A particle in a dodecomino

· A B · ·
C D E F G
H I J K L

A to L are unit squares. Bound the lowest eigenvalue λ of the continuum −∇² in the lettered region, with ψ = 0 on its walls. Is the five-point finite-difference eigenvalue a bound here?

Bounds are rounded outwards (lower ones down, upper ones up). Gaps and percentages come from the printed bounds.

Enlarging the region lowers λ, so the enclosing 5×3 box gives λ ≥ π²(1/25 + 1/9) ≥ 1.491. Rounding it into a disc of the same area 12 also lowers it (Faber–Krahn), so λ ≥ 2.4048²π/12 ≥ 1.514. Along a wall-to-wall chord of length ℓ, the kinetic energy is at least π²/ℓ² per unit probability. Summed over the axis-parallel chords through a point, 1/ℓ² is 1/25 + 1/9 = 34/225 in D, E, I and J; 1/25 + 1/4 = 29/100 in C, F, G, H, K and L; 1/9 + 1/4 = 13/36 in A and B. So λ ≥ 34π²/225 ≥ 1.491.

The inscribed 5×2 rectangle CDEFGHIJKL gives λ ≤ 29π²/100 ≤ 2.863. A better trial state mixes the normalized ground states of two rectangles, each extended by zero: u₁ on CDEFGHIJKL (5×2, level 2.863) and u₂ on ABDEIJ (2×3, level 3.565). Where they overlap, (∫uᵢuⱼ, ∫∇uᵢ·∇uⱼ) is (0.597, 0.892) for u₁u₂. These are rounded to the safe side, and ψ = 5u₁ + 3u₂ has ∫ψ² ≥ 51.91 and ∫|∇ψ|² ≤ 130.42, so λ ≤ 2.513.

Hersch's method gives each shared edge its own number p, and adds p∫ψ² over that edge to the energy on one side and −p∫ψ² on the other, which changes nothing in total. Each square then separates into intervals with these Robin coefficients at their ends (∞ at walls), and λ is at least the lowest square's level. The table gives each interval's two coefficients and its ground state, with rounded constants and coordinates measured within the square, and adds up the exact levels, each rounded down.

square | x ends: ground state | y ends: ground state | level ≥
A | (∞, −0.07): sin(1.52x) | (−1.08, ∞): sinh(0.494(1−y)) | 2.325 − 0.244 = 2.081
B | (0.07, ∞): sin(1.61(1−x)) | (−1.16, ∞): sinh(0.704(1−y)) | 2.605 − 0.496 = 2.109
C | (∞, −1.35): sinh(1.06x) | (0.42, ∞): sin(1.80(1−y)) | −1.127 + 3.240 = 2.113
D | (1.35, −0.06): cos(0.911x − 0.98) | (0.41, 1.08): cos(1.12y − 0.35) | 0.830 + 1.251 = 2.081
E | (0.06, 0.96): cos(0.890x − 0.067) | (0.4, 1.16): cos(1.14y − 0.34) | 0.792 + 1.288 = 2.080
F | (−0.96, 1.09): sinh(0.938(1−x) + 1.3) | (0.26, ∞): sin(1.72(1−y)) | −0.881 + 2.961 = 2.080
G | (−1.09, ∞): sinh(0.524(1−x)) | (−0.05, ∞): sin(1.54(1−y)) | −0.275 + 2.366 = 2.091
H | (∞, −0.81): sin(0.741x) | (∞, −0.42): sin(1.25y) | 0.548 + 1.551 = 2.099
I | (0.81, −0.09): cos(0.720x − 0.84) | (∞, −0.41): sin(1.26y) | 0.518 + 1.575 = 2.093
J | (0.09, 0.44): cos(0.694x − 0.13) | (∞, −0.4): sin(1.26y) | 0.481 + 1.598 = 2.079
K | (−0.44, 1.15): sin(0.406(1−x) + 0.34) | (∞, −0.26): sin(1.39y) | 0.164 + 1.918 = 2.082
L | (−1.15, ∞): sinh(0.681(1−x)) | (∞, 0.05): sin(1.60y) | −0.464 + 2.566 = 2.102

Hence λ ≥ 2.079, set by J. Subdividing tightens this. Each row below uses the optimal p on its grid for the lower bound, and Rayleigh–Ritz with piecewise biquadratic functions for the upper one. Graded parts grow as 1:3:5:… from both ends.

parts per side | numbers p | functions | lower | upper | gap/upper | time
1 | 16 | 33 | 2.085 | 2.236 | 6.8% | 7 ms
2 equal | 80 | 161 | 2.141 | 2.218 | 3.5% | 20 ms
4 equal | 352 | 705 | 2.175 | 2.212 | 1.7% | 40 ms
8 equal | 1472 | 2945 | 2.193 | 2.209 | 0.72% | 0.3 s
8 graded | 1472 | 2945 | 2.1991 | 2.2074 | 0.38% | 0.1 s
16 graded | 6016 | 12033 | 2.2047 | 2.2072 | 0.11% | 0.7 s

The certificate's 2.079 closes 82% of the gap between Faber–Krahn's 1.514 and the upper bound 2.2072.

On a box, the five-point Laplacian always underestimates λ. On this region it gives, in floating point:

spacing | inner points | eigenvalue | verdict
1/2 | 33 | 2.2437 | too high
1/3 | 85 | 2.2395 | too high
1/4 | 161 | 2.2331 | too high
1/6 | 385 | 2.2247 | too high
1/8 | 705 | 2.2200 | too high
1/12 | 1633 | 2.2152 | too high
1/16 | 2945 | 2.2128 | too high
1/24 | 6721 | 2.2106 | too high

So it is not a lower bound here.